Density-matrix bounds for tricarbon monoxide (CCCO) as the C1–C2 bond stretches, (6e, 6o)

The model geometry is linear, with these bond lengths in Å: C1–C2 1.28; C2–C3 1.30; C3–O 1.15. From there C1–C2 is set to r = 1.1, 1.28, 1.5, 1.9, 2.2, 2.6 and 3.2 Å, the pieces moving rigidly. At each point H is the Coulomb Hamiltonian of 6 electrons in the 6 natural orbitals of a ¹A₁ CASSCF/STO-3G solution, with 10 inner orbitals (7 a₁, 1 b₁, 2 b₂) kept full. This finite model is defined by its integrals in double precision, and its lower bounds say nothing about the continuum.

Orbitals at 1.28 Å (C2v labels; main atomic weights):
1 (a₁): σ(C1–C2); C2 2p 32%, C1 2p 27%, C2 2s 22%
2 (a₁): σ on C1; C1 2s 60%, C1 2p 39%
3 (b₁): π(C1–C2); C2 2p 55%, C1 2p 34%
4 (b₁): π*(C1–C2); C1 2p 66%, C2 2p 28%
5 (b₂): π*(C1–C2); C1 2p 81%, C2 2p 11%
6 (a₁): σ*(C1–C2); C2 2s 42%, C1 2p 32%

E(r) is H's lowest singlet eigenvalue, in millihartree (mEh) from −185.843 hartree. The correlation energy will mean its depth below the restricted Hartree–Fock solution of H that is reached from Φ, the closed-shell determinant of these orbitals with most weight in that state. How do the lower bounds hold up along this path, and do MP2 or coupled cluster fall below them?

Energy bounds are rounded outwards (lower ones down, upper ones up), and MP2, CCSD and CCSD(T) energies towards E. The bounds' gaps, and the percentages that follow, come from the printed numbers.

⟨H⟩ is linear in the one- and two-electron density matrices (the moments), so its minimum under conditions that every state obeys is a lower bound, here certified in interval arithmetic. The minimizing moments are called the optimum. With annihilators a, occupations n = a†a and their total N, ⟨B†B⟩ ≥ 0 for any linear combination B of monomials aa (D), a†a† (Q) or a†a (G). For aaa (T1) or a†aa (T2), the three-electron terms cancel in ⟨B†B + BB†⟩ ≥ 0. The moments are spin-invariant, and obey the sum rules ⟨X(N − 6)⟩ = ⟨XS_z⟩ = 0 for X = 1 or a†a.

Full CI gives the trial state Ψ (¹A₁), which is numerically exact, so the gaps below are the lower bounds' own slack.
r | natural occupations | weight of Φ | correlation energy | E ≤
1.1 Å | 1.99 1.97 1.96 0.04 0.02 0.01 | 0.96 | 48.0 | 6.631
1.28 Å | 1.99 1.96 1.94 0.07 0.03 0.02 | 0.94 | 66.4 | −67.883
1.5 Å | 1.97 1.94 1.85 0.16 0.04 0.03 | 0.89 | 104 | −28.038
1.9 Å | 1.95 1.90 1.55 0.45 0.10 0.05 | 0.72 | 181 | 92.164
2.2 Å | 1.95 1.78 1.33 0.67 0.22 0.05 | 0.57 | 183 | 159.001
2.6 Å | 1.95 1.48 1.11 0.89 0.52 0.05 | 0.37 | 155 | 205.672
3.2 Å | 1.95 1.15 1.02 0.98 0.85 0.05 | 0.23 | 145 | 223.041

Lower bounds, with each gap as a share of the correlation energy:
r | DQ | DQG | DQG+T1 | DQG+T1+T2
1.1 Å | −104.2 (231%) | 0.84 (12%) | 5.280 (2.8%) | 6.559 (0.15%)
1.28 Å | −237.2 (255%) | −76.40 (13%) | −70.11 (3.4%) | −68.041 (0.24%)
1.5 Å | −295 (257%) | −39.82 (11%) | −32.07 (3.9%) | −28.414 (0.36%)
1.9 Å | −385 (264%) | 75.08 (9.4%) | 84.31 (4.3%) | 90.936 (0.68%)
2.2 Å | −482 (350%) | 139.16 (11%) | 150.17 (4.8%) | 157.389 (0.88%)
2.6 Å | −550 (488%) | 189.05 (11%) | 197.31 (5.4%) | 204.689 (0.63%)
3.2 Å | −608 (573%) | 214.48 (5.9%) | 216.52 (4.5%) | 222.928 (0.078%)
mean seconds | 0.07 | 0.1 | 0.2 | 0.6

Next is the DQG optimum, uncertified. An eigenvalue is the least value of a condition's mean square over B with coefficients of norm 1 (– if above −10⁻⁵). At 1.9 Å, 2.2 Å, 2.6 Å and 3.2 Å another singlet is so close that the optimum may resemble a mixture of states.
r | DQG gap | largest difference from Ψ's occupations | T1 eigenvalue | T2 eigenvalue | gap closed by T1
1.1 Å | 5.791 | 0.014 | −0.010 | −0.017 | 77%
1.28 Å | 8.517 | 0.022 | −0.015 | −0.025 | 74%
1.5 Å | 11.782 | 0.027 | −0.018 | −0.028 | 66%
1.9 Å | 17.084 | 0.080 | −0.029 | −0.031 | 54%
2.2 Å | 19.841 | 0.21 | −0.039 | −0.048 | 55%
2.6 Å | 16.622 | 0.37 | −0.051 | −0.067 | 50%
3.2 Å | 8.561 | 0.47 | −0.056 | −0.11 | 24%

At 1.28 Å, Ψ has the leading weights |222000⟩ 0.941, |220200⟩ 0.024, |202020⟩ 0.014 (digits are occupations of that point's natural orbitals, in order). The DQG optimum violates T2, for example on orbitals 3 [π(C1–C2)] and 4, 5 [π*(C1–C2)]. Take B₁ = a†₃↓a₅↑a₄↑, B₂ = a†₄↓a₅↑a₃↑ and B₃ = a†₅↓a₄↑a₃↑ (braces are anticommutators).
rounded mean of | Ψ | DQG
{B₁†, B₁} = (1−n₃↓)n₄↑n₅↑ + n₃↓(1−n₄↑)(1−n₅↑) = n₃↓ − n₃↓n₄↑ − n₃↓n₅↑ + n₄↑n₅↑ | 0.945 | 0.961
{B₂†, B₂} = n₃↑(1−n₄↓)n₅↑ + (1−n₃↑)n₄↓(1−n₅↑) | 0.040 | 0.026
{B₃†, B₃} = n₃↑n₄↑(1−n₅↓) + (1−n₃↑)(1−n₄↑)n₅↓ | 0.006 | 0.001
{B₁†, B₂} = −[n₅↑ + (1−n₅↑)]a†₄↑a†₄↓a₃↓a₃↑ = −a†₄↑a†₄↓a₃↓a₃↑ | 0.155 | 0.165
{B₁†, B₃} = [n₄↑ + (1−n₄↑)]a†₅↑a†₅↓a₃↓a₃↑ = a†₅↑a†₅↓a₃↓a₃↑ | −0.007 | 0.010
{B₂†, B₃} = −[n₃↑ + (1−n₃↑)]a†₅↑a†₅↓a₄↓a₄↑ = −a†₅↑a†₅↓a₄↓a₄↑ | −0.010 | −0.011
For B = B₁ − 4B₂ − 4B₃, the last column gives ⟨B†B + BB†⟩ = 0.961 + 16×0.026 + 16×0.001 − 8×0.165 − 8×0.010 − 32×0.011 = −0.359, against 0.177 in Ψ. Alone, this 3×3 block gives E ≥ −75.48, closing 11% of the gap.

That optimum also violates T1, for example on orbitals 2 [σ on C1], 3 [π(C1–C2)] and 4, 5 [π*(C1–C2)]. Take B₁ = a₃↓a₃↑a₂↑, B₂ = a₄↓a₄↑a₂↑ and B₃ = a₅↓a₅↑a₂↑.
rounded mean of | Ψ | DQG
{B₁†, B₁} = n₂↑n₃↑n₃↓ + (1−n₂↑)(1−n₃↑)(1−n₃↓) = 1 − n₂↑ − n₃↑ − n₃↓ + n₂↑n₃↑ + n₂↑n₃↓ + n₃↑n₃↓ | 0.944 | 0.960
{B₂†, B₂} = n₂↑n₄↑n₄↓ + (1−n₂↑)(1−n₄↑)(1−n₄↓) | 0.040 | 0.025
{B₃†, B₃} = n₂↑n₅↑n₅↓ + (1−n₂↑)(1−n₅↑)(1−n₅↓) | 0.008 | 0.002
{B₁†, B₂} = [n₂↑ + (1−n₂↑)]a†₃↑a†₃↓a₄↓a₄↑ = a†₃↑a†₃↓a₄↓a₄↑ | −0.155 | −0.165
{B₁†, B₃} = [n₂↑ + (1−n₂↑)]a†₃↑a†₃↓a₅↓a₅↑ = a†₃↑a†₃↓a₅↓a₅↑ | −0.007 | 0.010
{B₂†, B₃} = [n₂↑ + (1−n₂↑)]a†₄↑a†₄↓a₅↓a₅↑ = a†₄↑a†₄↓a₅↓a₅↑ | 0.010 | 0.011
For B = B₁ + 4B₂ − 3B₃, the last column gives ⟨B†B + BB†⟩ = 0.960 + 16×0.025 + 9×0.002 − 8×0.165 − 6×0.010 − 24×0.011 = −0.266, against 0.218 in Ψ. Alone, this 3×3 block gives E ≥ −75.56, closing 9.9% of the gap.

At 2.2 Å, where the DQG gap is largest in mEh, Ψ has the leading weights |222000⟩ 0.572, |220200⟩ 0.260, |211110⟩ 0.066. The DQG optimum violates T2, for example on orbitals 3 [π(C1–C2)], 4 [π*(C1–C2)] and 6 [C1 2pπ]. Take B₁ = a†₆↓a₆↑a₄↑ and B₂ = a†₆↓a₆↑a₃↑.
rounded mean of | Ψ | DQG
{B₁†, B₁} = n₄↑n₆↑(1−n₆↓) + (1−n₄↑)(1−n₆↑)n₆↓ = n₆↓ + n₄↑n₆↑ − n₄↑n₆↓ − n₆↑n₆↓ | 0.000 | 0.026
{B₂†, B₂} = n₃↑n₆↑(1−n₆↓) + (1−n₃↑)(1−n₆↑)n₆↓ | 0.000 | 0.020
{B₁†, B₂} = [n₆↑(1−n₆↓) − (1−n₆↑)n₆↓]a†₄↑a₃↑ = (n₆↑ − n₆↓)a†₄↑a₃↑ | 0.000 | 0.046
In the last column the cross term's size exceeds the Cauchy–Schwarz limit √(0.026×0.020) = 0.023. For B = B₁ − B₂, ⟨B†B + BB†⟩ = 0.026 + 0.020 − 2×0.046 = −0.046, against 0.000 in Ψ. Alone, this 2×2 block gives E ≥ 139.22, closing 0.3% of the gap.

That optimum also violates T1, for example on orbitals 1 [C1 2sσ], 3 [π(C1–C2)], 4 [π*(C1–C2)] and 6 [C1 2pπ]. Take B₁ = a₆↑a₃↓a₁↑ and B₂ = a₆↑a₄↓a₁↑.
rounded mean of | Ψ | DQG
{B₁†, B₁} = n₁↑n₃↓n₆↑ + (1−n₁↑)(1−n₃↓)(1−n₆↑) = 1 − n₁↑ − n₃↓ − n₆↑ + n₁↑n₃↓ + n₁↑n₆↑ + n₃↓n₆↑ | 0.002 | 0.058
{B₂†, B₂} = n₁↑n₄↓n₆↑ + (1−n₁↑)(1−n₄↓)(1−n₆↑) | 0.002 | 0.041
{B₁†, B₂} = [n₁↑n₆↑ − (1−n₁↑)(1−n₆↑)]a†₃↓a₄↓ = −(1 − n₁↑ − n₆↑)a†₃↓a₄↓ | 0.000 | −0.068
In the last column the cross term's size exceeds the Cauchy–Schwarz limit √(0.058×0.041) = 0.049. For B = B₁ + B₂, ⟨B†B + BB†⟩ = 0.058 + 0.041 − 2×0.068 = −0.037, against 0.004 in Ψ. Alone, this 2×2 block gives E ≥ 139.21, closing 0.3% of the gap.

At 3.2 Å, Ψ has the leading weights |211110⟩ 0.234, |222000⟩ 0.229, |220200⟩ 0.217. The DQG optimum violates T2, for example on orbitals 2 [σ(C1–C2)], 3 [π(C1–C2)], 4 [π*(C1–C2)] and 5 [σ*(C1–C2)]. Take B₁ = a†₄↓a₅↑a₃↑ and B₂ = a†₅↓a₅↑a₂↑.
rounded mean of | Ψ | DQG
{B₁†, B₁} = n₃↑(1−n₄↓)n₅↑ + (1−n₃↑)n₄↓(1−n₅↑) = n₄↓ − n₃↑n₄↓ + n₃↑n₅↑ − n₄↓n₅↑ | 0.376 | 0.362
{B₂†, B₂} = n₂↑n₅↑(1−n₅↓) + (1−n₂↑)(1−n₅↑)n₅↓ | 0.160 | 0.021
{B₁†, B₂} = −[n₅↑ + (1−n₅↑)]a†₃↑a†₅↓a₄↓a₂↑ = −a†₃↑a†₅↓a₄↓a₂↑ | 0.244 | 0.149
In the last column the cross term's size exceeds the Cauchy–Schwarz limit √(0.362×0.021) = 0.087. For B = B₁ − 2B₂, ⟨B†B + BB†⟩ = 0.362 + 4×0.021 − 4×0.149 = −0.150, against 0.040 in Ψ. Alone, this 2×2 block, the better of two tried, gives E ≥ 214.52, closing 0.5% of the gap.

MP2, CCSD (iterated from the CISD amplitudes) and CCSD(T) are floating-point values for the same H, on the restricted Hartree–Fock solution that Φ relaxes to. A value below a lower bound is marked with the first rung that shows it. A – means that the method was not run, the reference being too poor, or did not converge. A ? means that the printed bounds do not decide. Unmarked values lie above E.
r | HOMO–LUMO gap (hartree) | MP2 | CCSD | CCSD(T)
1.1 Å | 0.70 | 20.5 | 7.51 | 6.91
1.28 Å | 0.62 | −48.2 | −66.30 | −67.39
1.5 Å | 0.50 | 1.5 | −25.5 | −27.23
1.9 Å | 0.33 | 144.6 | 96.3 | 91.59 ?
2.2 Å | 0.29 | 300.5 | 184.0 | 109.1 < DQG
2.6 Å | 0.31 | 334.5 | – | –
3.2 Å | 0.35 | 342.1 | – | –
CCSD(T) is below this H's exact energy at 2.2 Å, by at least 157.389 − 109.1 = 48.289 mEh (26% of the correlation energy).

One point's lower bound and another's upper bound enclose E(3.2 Å) − E(1.28 Å), which the trial energies put at 290.924.
conditions | at least | at most | width over that
DQG | 214.48 − (−67.883) = 282.363 | 223.041 − (−76.40) = 299.441 | 5.9%
DQG+T1 | 216.52 − (−67.883) = 284.403 | 223.041 − (−70.11) = 293.151 | 3.0%
DQG+T1+T2 | 222.928 − (−67.883) = 290.811 | 223.041 − (−68.041) = 291.082 | 0.093%
DQG proves that 1.28 Å is the lowest of these points in this orbital space, whereas DQ cannot rule out 1.1 Å, 1.5 Å, 1.9 Å, 2.2 Å, 2.6 Å or 3.2 Å.